Levels of a potential that changes its power, bounded by its classical partition function

In the continuum in three dimensions, H = −∇² + V(r) (ħ = 1, mass ½), with V(r) = 30r²/(1 + r). Bound the lowest level E for ℓ = 0, 1, 2, 6, 8, 9 and 10, from integrals of the Boltzmann factor e^(−tV). Errors, in brackets, are relative to the kinetic energy.

Bounds are rounded outwards (lower ones down, upper ones up). Errors come from the printed numbers, unless stated otherwise.

Dividing out r^ℓ makes each of these levels a ground state in D = 3 + 2ℓ dimensions. There the classical partition function is Z = cJ/t^(D/2), with J = ∫r^(D−1) e^(−tV) dr and c = 2^(1−D)/Γ(D/2). Golden–Thompson gives e^(−tE) ≤ Z for every t (Symanzik's bound). One can instead bound the kinetic energy by the density's entropy (log-Sobolev), and then use Gibbs' variational principle. That raises the bound to E ≥ (D ln(e/2) − ln Z)/t, which is exact for an oscillator. For comparison, Hardy's inequality gives E ≥ min[V + 0.25(D − 2)²/r²]. From above, ψ = e^(−tV/2) has the energy ⟨V⟩ + 0.25t²⟨V′²⟩, where V′ = 30r(2 + r)/(1 + r)². Integrals are enclosed in interval arithmetic, and errors are measured from the middle of a validated node count's interval.

For ℓ = 0, D = 3, c = 1/(2√π) and 12.4997 < E < 12.4998, with a kinetic energy near 5.52.
- Hardy's inequality gives the minimum of V + 0.25/r², at r ≈ 0.34, so E ≥ 4.74 (141%).
- Symanzik, at t = 0.35: J ≈ 0.02656 and ln Z ≈ −3.319, so E ≥ 9.48 (55%).
- Log-Sobolev, at t = 0.27: J ≈ 0.0433103, so tE is at least about 0.92056 + 2.44088, and E ≥ 12.449 (0.92%). Numerically, Gibbs' step causes 79% of the unrounded error.
- The trial state, at t = 0.27: ⟨V⟩ ≈ 7.068 and ⟨V′²⟩ ≈ 307.00, so E ≤ 12.67 (3.1%).

The log-Sobolev bound in the other sectors:
ℓ | c | t | J | ln Z | lower
1 | 1/(12√π) | 0.29 | 0.014497 | −4.1964 | 19.760 (0.83%)
2 | 1/(120√π) | 0.31 | 0.0079671 | −6.0932 | 26.584 (0.74%)
6 | 1/(17297280√π) | 0.36 | 0.01647 | −13.682 | 50.79 (0.55%)
8 | 1/(17643225600√π) | 0.38 | 0.07235 | −17.600 | 61.65 (0.52%)
9 | 1/(670442572800√π) | 0.39 | 0.17927 | −19.6355 | 66.87 (0.46%)
10 | 1/(28158588057600√π) | 0.4 | 0.4867 | −21.724 | 71.95 (0.44%)

The other two lower bounds, the trial state's upper bound, and the true level with its uncertified kinetic energy:
ℓ | Hardy | Symanzik | trial state | E between | ⟨T⟩
1 | 12.97 (80%) | 15.13 (55%) | 20.07 (2.8%) | 19.8310 and 19.8311 | 8.58
2 | 20.3 (56%) | 20.4 (55%) | 26.95 (2.5%) | 26.6672 and 26.6673 | 11.3
6 | 45.7 (25%) | 39.4 (56%) | 51.28 (1.8%) | 50.904 and 50.905 | 20.7
8 | 56.9 (20%) | 48.0 (56%) | 62.18 (1.6%) | 61.779 and 61.780 | 24.8
9 | 62.3 (18%) | 52.2 (55%) | 67.40 (1.5%) | 66.992 and 66.993 | 26.7
10 | 67.5 (16%) | 56.2 (56%) | 72.49 (1.4%) | 72.076 and 72.077 | 28.6

Hardy beats Symanzik for ℓ = 6, 8, 9 and 10, but never beats log-Sobolev here.